Lower bounds from smaller clusters, for charges (−1, −1, −1, +2) of masses (5, 5, 5, 1)

Four point charges move in continuous three-dimensional space, with H = Σ pᵢ²/2mᵢ + Σᵢ<ⱼ qᵢqⱼ/rᵢⱼ and ħ = 1. Particles 1 to 4 have charges −1, −1, −1, +2 and masses 5, 5, 5, 1. E is the bottom of the spectrum, at zero total momentum. No exclusion principle is imposed, as if identical particles were bosons or all had different internal states. Labels such as 14 name groups of particles. Bound E by splitting H.

Bounds are rounded outwards (lower ones down, upper ones up). Gaps, and percentages of them, come from the printed numbers.

If H is split into pieces, E is at least the sum of their ground energies. An attraction −g/r with kinetic energy νk²/2, where the momentum k is conjugate to the separation, has the ground energy −g²/(2ν). An isolated pair has ν = 1/mᵢ + 1/mⱼ:
attracting pairs | g | ν | energy alone
14, 24, 34 | 2 | 1.2 | −5/3

Drop the repulsions (12, 13, 23) and divide each particle's kinetic energy equally among its attractions. Rounded down, the pairs get ν₁₄ = ν₂₄ = ν₃₄ = 8/15, so E ≥ −½[3 × 4/(8/15)] = −11.2500. Tuning the shares was found to gain under 1%.

At zero total momentum p₁ can be eliminated, and any combination Σcₙpₙ with cⱼ − cᵢ = 1 (and c₁ = 0) is conjugate to the separation of i and j. A semidefinite program picks
k₁₄ = 0.5p₂ + 0.5p₃ + p₄, ν₁₄ = 0.8
k₂₄ = −0.5p₂ + 0.5p₄, ν₂₄ = 0.8
k₃₄ = −0.5p₃ + 0.5p₄, ν₃₄ = 0.8
To three decimals, Σνk² is 0.4p₂² + 0.4p₃² + 1.2p₄² + 0.4p₂·p₃ + 0.4p₂·p₄ + 0.4p₃·p₄, and twice the kinetic energy is 0.4p₂² + 0.4p₃² + 1.2p₄² + 0.4p₂·p₃ + 0.4p₂·p₄ + 0.4p₃·p₄. Unrounded, the latter minus the former is positive semidefinite. So E ≥ −½[3 × 4/0.8] = −7.5000.

A triple can also keep part of a repulsion. Each takes a positive part of the kinetic form, which fixes its three ν (rounded here, with their shares of the isolated values; the rest of each is spent in triples that lack that pair). Its energy is at least inf (hφ)/φ for its Hamiltonian h and any φ > 0 (Barta). Here log φ is a polynomial of 255 terms in compactified distances, and Bernstein expansions verify the infimum. With optimized shares:
124 (and likewise 134, 234): potential −1/r₁₄ − 1/r₂₄ + 1/r₁₂, with ν₁₄ = 0.5408 (45%), ν₂₄ = 0.5408 (45%), ν₁₂ = 0.0757 (19%). Its pair 14 alone would have −0.9246, and the triple is above −1.03187.
So E ≥ −3 × 1.03187 ≥ −3.0957.

From above, 200 correlated Gaussians give E ≤ −2.7911, in ball arithmetic. Relative to that energy:
pieces | E ≥ | gap | seconds
pairs, equal shares | −11.2500 | 303% | –
pairs, mixed momenta | −7.5000 | 169% | 0.02
triples | −3.0957 | 11% | 21
Thus −3.0957 ≤ E ≤ −2.7911, from the row for triples. Triples close 94% of the gap that pairs leave.

The rest is uncertified. The triples' own trial energies add up to −3.0850, so up to about 3.5% of their gap comes from bounding them, and the rest from the splitting. With the repulsions dropped, the best triples would give about −7.26. In the Gaussian state the repulsion is 2.50 (12, 13, 23), or 53% of the pairs' gap of 4.7089.

The relaxations' optimal ⟨1/r⟩, beside the Gaussian state's:
pairs | coupling | pairs' optimum | triples' optimum | Gaussians
12, 13, 23 | +1 | dropped | 0.75 | 0.834
14, 24, 34 | −2 | 2.50 | 1.4 | 1.35